Ground-state bootstrap of three coupled Kerr oscillators with two-photon driving

Bosonic modes a, b and c have, with no cut-off on the number of quanta,
  H = a†²a² + 2a†a + 2(a†² + a²) + b†²b² + 2b†b + 2(b†² + b²) + c†²c² + 2c†c + 2(c†² + c²) − 0.25(a†b† + ab) − 0.25(b†c† + bc).
Bound its lowest eigenvalue E₀ on both sides.

Bounds, including derived ones, are rounded outwards (lower ones down, upper ones up). Widths and growth factors come from the printed numbers.

Means are taken in a ground state, averaged over (a, b, c) → (−a, −b, −c), (a, c) → (c, a) and complex conjugation, so they are real. The equations of motion are
  [a, H] = 2a†a² + 4a† + 2a − 0.25b†
  [b, H] = 2b†b² − 0.25a† + 4b† + 2b − 0.25c†
  [c, H] = 2c†c² − 0.25b† + 4c† + 2c
Stationarity, ⟨[O, H]⟩ = 0, gives
  O = a²: 4⟨a†a³⟩ + 6⟨a²⟩ + 8⟨a†a⟩ − 0.5⟨b†a⟩ + 4 = 0
  O = a†b: −2⟨a†b†a²⟩ + 2⟨b†²ab⟩ − 0.25⟨a²⟩ − 0.25⟨ac⟩ + 0.25⟨b²⟩ = 0
  O = ab: 2⟨a†a²b⟩ + 2⟨b†ab²⟩ − 0.25⟨a†a⟩ + 4⟨ab⟩ + 8⟨b†a⟩ − 0.25⟨c†a⟩ − 0.25⟨b†b⟩ − 0.25 = 0
  O = b²: 4⟨b†b³⟩ − 0.5⟨b†a⟩ + 6⟨b²⟩ + 8⟨b†b⟩ − 0.5⟨c†b⟩ + 4 = 0
  O = c²: 4⟨c†c³⟩ − 0.5⟨c†b⟩ + 6⟨c²⟩ + 8⟨c†c⟩ + 4 = 0
No operator lowers the ground energy, so ⟨O†[H, O]⟩ ≥ 0:
  O = a: −2⟨a†²a²⟩ − 4⟨a²⟩ − 2⟨a†a⟩ + 0.25⟨ab⟩ ≥ 0
  O = a†: 2⟨a†²a²⟩ + 4⟨a²⟩ + 6⟨a†a⟩ − 0.25⟨ab⟩ + 2 ≥ 0
  O = b: −2⟨b†²b²⟩ + 0.25⟨ab⟩ − 4⟨b²⟩ − 2⟨b†b⟩ + 0.25⟨bc⟩ ≥ 0
  O = b†: 2⟨b†²b²⟩ − 0.25⟨ab⟩ + 4⟨b²⟩ + 6⟨b†b⟩ − 0.25⟨bc⟩ + 2 ≥ 0
  O = a†a: −8⟨a²⟩ + 0.25⟨ab⟩ ≥ 0
  O = a†b: 2⟨a†²b†a²b⟩ − 2⟨a†b†²ab²⟩ + 0.25⟨a†a²b⟩ + 4⟨b†a²b⟩ − 4⟨a†ab²⟩ + 4⟨a†b†ab⟩ + 0.25⟨a†abc⟩ − 0.25⟨b†ab²⟩ − 2⟨b†²b²⟩ + 0.5⟨ab⟩ − 4⟨b²⟩ + 0.25⟨bc⟩ ≥ 0

For a short certificate, H equals −5.8 + Σ v†Gv, where the positive pivots of G's Gaussian elimination show that it is a sum of squares:
  v = (c², b², a², 1), G = [1, 0, 0, 1.17; 0, 1, 0, 1.233; 0, 0, 1, 1.17; 1.17, 1.233, 1.17, 4.333], pivots ≈ 1.0, 1.0, 1.0, 0.075
    v†Gv = a†²a² + b†²b² + c†²c² + 1.17(a†² + a²) + 1.233(b†² + b²) + 1.17(c†² + c²) + 4.333
  v = (c, b, a, c†, b†, a†), G = [1.496, 0.201, −0.056, 0.83, −0.125, 0; 0.201, 1.541, 0.201, −0.125, 0.767, −0.125; −0.056, 0.201, 1.496, 0, −0.125, 0.83; 0.83, −0.125, 0, 0.504, −0.201, 0.056; −0.125, 0.767, −0.125, −0.201, 0.459, −0.201; 0, −0.125, 0.83, 0.056, −0.201, 0.504], pivots ≈ 1.5, 1.5, 1.5, 0.0038, 0.0039, 0.0034
    v†Gv = 0.83(a†² + a²) + 2a†a − 0.25(a†b† + ab) + 0.767(b†² + b²) + 2b†b − 0.25(b†c† + bc) + 0.83(c†² + c²) + 2c†c + 1.467
So E₀ ≥ −5.8.

By themselves, squares O†O with O above degree 2 add nothing, since their leading terms can't cancel. They count in the rows that impose both ⟨O†O⟩ ≥ 0 and ⟨O†[H, O]⟩ ≥ 0. The table has the least and greatest ⟨H⟩ that the constraints allow, for all O up to a degree, from exactly checked semidefinite duals. The width between them is relative to 0.945, the best upper bound's gain over the best coherent state, whose energy is about −4.092.

constraints | free moments | lower | upper | width | seconds
squares only | 46 | −5.707 | none | — | 0.1
both, degree 2 | 81 | −5.707 | −3.552 | 2.3 | 0.4
both, degree 3 | 272 | −5.0417 | −4.739 | 0.32 | 15

A trial state with 18 oscillator states a mode gives E₀ ≤ −5.0365. With constraints left out at degree 3, each bound's distance from the opposite end of the best interval, [−5.0417, −5.0365], grows by the factor in brackets:

restriction | lower | upper
O above degree 2 only annihilates | −5.553 (×99) | −3.847 (×3.9)
O above degree 2 has at most one creation operator | −5.060 (×4.5) | −4.061 (×3.2)
no O above degree 2 mixes modes | −5.089 (×10) | −4.614 (×1.4)
⟨O†[H, O]⟩ ≥ 0 only to degree 2, stationarity kept | −5.0417 (×1.0) | −4.097 (×3.1)
⟨O†O⟩ only to degree 2 | −5.281 (×47) | −4.560 (×1.6)

With ⟨H⟩ at most the trial state's energy, the constraints bound other means, beside uncertified values.

mean of | certified at degree 3 | an optimum with squares only
a†a | [0.695, 0.721] | 0.81
b†b | [0.766, 0.808] | 0.90
a†²a² | [1.051, 1.080] | 1.37
a†² + a² | [−2.016, −1.985] | −2.34
a†b + b†a | [−1.06, −0.92] | −1.28
a†b† + ab | [0.99, 1.14] | 1.41
a†b†ab | [0.602, 0.648] | 1.16

The best coherent state, rounded to a = 1.1i, b = −1.1i and c = 1.1i, gives E₀ ≤ −4.077. The ratio ⟨a†²a²⟩/⟨a†a⟩² is in [2.02, 2.24], so the quanta are bunched. The variance of a + a† is in [0.374, 0.457], below the vacuum's 1. The covariance of a†a and b†b is positive, in [0.019, 0.116].